14 free fermions in a nonomino

· · · A ·
· B C D E
F G H I ·

A to I are unit squares. Spinless fermions fill the lowest 14 levels λₙ of the continuum −∇² in their union, which has hard walls. Bound each level and the total energy. How sharp is Yang's inequality?

Bounds are rounded outwards (lower ones down, upper ones up). Gaps and percentages come from the printed bounds.

With area 9, the Li–Yau bound on the sum is 2π×14²/9 ≥ 136.8. Cutting the region into rectangles, and freeing each side that isn't entirely wall, lowers every level. A rectangle's levels are π² times the sum of (half-waves/length)² along x and y:

piece | size | hard on | levels/π²
A | 1×1 | left, right, top | 1 + (1/2)² = 5/4; too high: 1 + (3/2)² = 13/4
BCGH | 2×2 | bottom, top | 0 + (1/2)² = 1/4; (1/2)² + (1/2)² = 1/2; 0 + 1 = 1; (1/2)² + 1 = 5/4; 1 + (1/2)² = 5/4; 1 + 1 = 2; too high: 0 + (3/2)² = 9/4
DI | 1×2 | bottom | 0 + (1/4)² = 1/16; 0 + (3/4)² = 9/16; 1 + (1/4)² = 17/16; 0 + (5/4)² = 25/16; 1 + (3/4)² = 25/16; too high: 1 + (5/4)² = 41/16
E | 1×1 | right, bottom, top | (1/2)² + 1 = 5/4; too high: (3/2)² + 1 = 13/4
F | 1×1 | left, bottom, top | (1/2)² + 1 = 5/4; too high: (3/2)² + 1 = 13/4

Hard partitions raise every level:

piece | size | levels/π²
A, E, F | 1×1 | 1 + 1 = 2; too high: 1 + 2² = 5
BCDGHI | 3×2 | (1/3)² + (1/2)² = 13/36; (2/3)² + (1/2)² = 25/36; (1/3)² + 1 = 10/9; 1 + (1/2)² = 5/4; (2/3)² + 1 = 13/9; 1 + 1 = 2; (4/3)² + (1/2)² = 73/36; (1/3)² + (3/2)² = 85/36; (2/3)² + (3/2)² = 97/36; (4/3)² + 1 = 25/9; (5/3)² + (1/2)² = 109/36; too high: 1 + (3/2)² = 13/4

Crouzeix–Raviart levels μₙ on triangles of diameter at most h give 1/λₙ ≤ 1/μₙ + (0.1893h)² (Liu). This proves λ₁₇ ≥ 32.6, which lets the Lehmann–Goerisch method turn 16 piecewise polynomial Ritz functions into lower bounds. Level by level, there are four lower bounds and two upper ones:

n | ≥ cut | ≥ enclosing 5×3 box | ≥ Liu | ≥ Lehmann | ≤ Ritz | ≤ partitioned
1 | 0.61 | 1.49 | 3.29 | 3.3180 | 3.3181 | 3.57
2 | 2.46 | 2.67 | 5.76 | 5.8501 | 5.8503 | 6.86
3 | 4.93 | 4.64 | 8.86 | 9.0076 | 9.0078 | 10.97
4 | 5.55 | 4.78 | 10.31 | 10.4318 | 10.4320 | 12.34
5 | 9.86 | 5.96 | 12.58 | 12.7633 | 12.7634 | 14.26
6 | 10.48 | 7.41 | 13.02 | 13.2368 | 13.2370 | 19.74
7 | 12.33 | 7.93 | 14.76 | 14.9851 | 14.9852 | 19.74
8 | 12.33 | 10.26 | 16.02 | 16.2867 | 16.2869 | 19.74
9 | 12.33 | 10.70 | 19.35 | 19.7384 | 19.7386 | 19.74
10 | 12.33 | 10.96 | 19.37 | 19.7392 | 19.7393 | 20.02
11 | 12.33 | 11.44 | 22.18 | 22.6197 | 22.6216 | 23.31
12 | 15.42 | 13.42 | 23.51 | 24.1082 | 24.1096 | 26.60
13 | 15.42 | 14.25 | 24.43 | 24.9997 | 25.0030 | 27.42
14 | 19.73 | 15.30 | 27.50 | 28.2510 | 28.2615 | 29.89

Below, bracketing sums the cut and partitioned columns, and the finer Liu row and the last row sum theirs. The other rows are separate runs. Rows with a polynomial degree use Lehmann–Goerisch and Ritz, on meshes that are plain or graded towards the re-entrant corners. Liu's totals are compared with the last upper bound.

method | size | total ≥ | total ≤ | gap/upper | time
bracketing | 5 and 4 pieces | 146 | 255 | 43% | –
Liu, h = 0.50 | 200 edges | 173.5 | – | 23% | 30 ms
Liu, h = 0.13 | 3392 edges | 220.9 | – | 2.0% | 0.3 s
degree 2 | 57 functions | no bound, as Ritz value 16 is 36.27 | 256.1 | – | 4 ms
degree 3 | 139 functions | 217.7 | 227.6 | 4.3% | 10 ms
degree 3, graded | 547 functions | 221.4 | 226.5 | 2.3% | 40 ms
degree 5, graded | 2731 functions | 225.335 | 225.355 | 0.0089% | 0.2 s

In the plane, Yang's second inequality limits each level to three times the mean of those before it. For n = 2 to 14, the Ritz values make that at most 9.96, 13.8, 18.2, 21.5, 24.9, 27.4, 29.9, 32.3, 35.3, 37.7, 40.4, 43.1, 45.5. It comes closest at n = 3, where Lehmann's bound is 65% of the limit.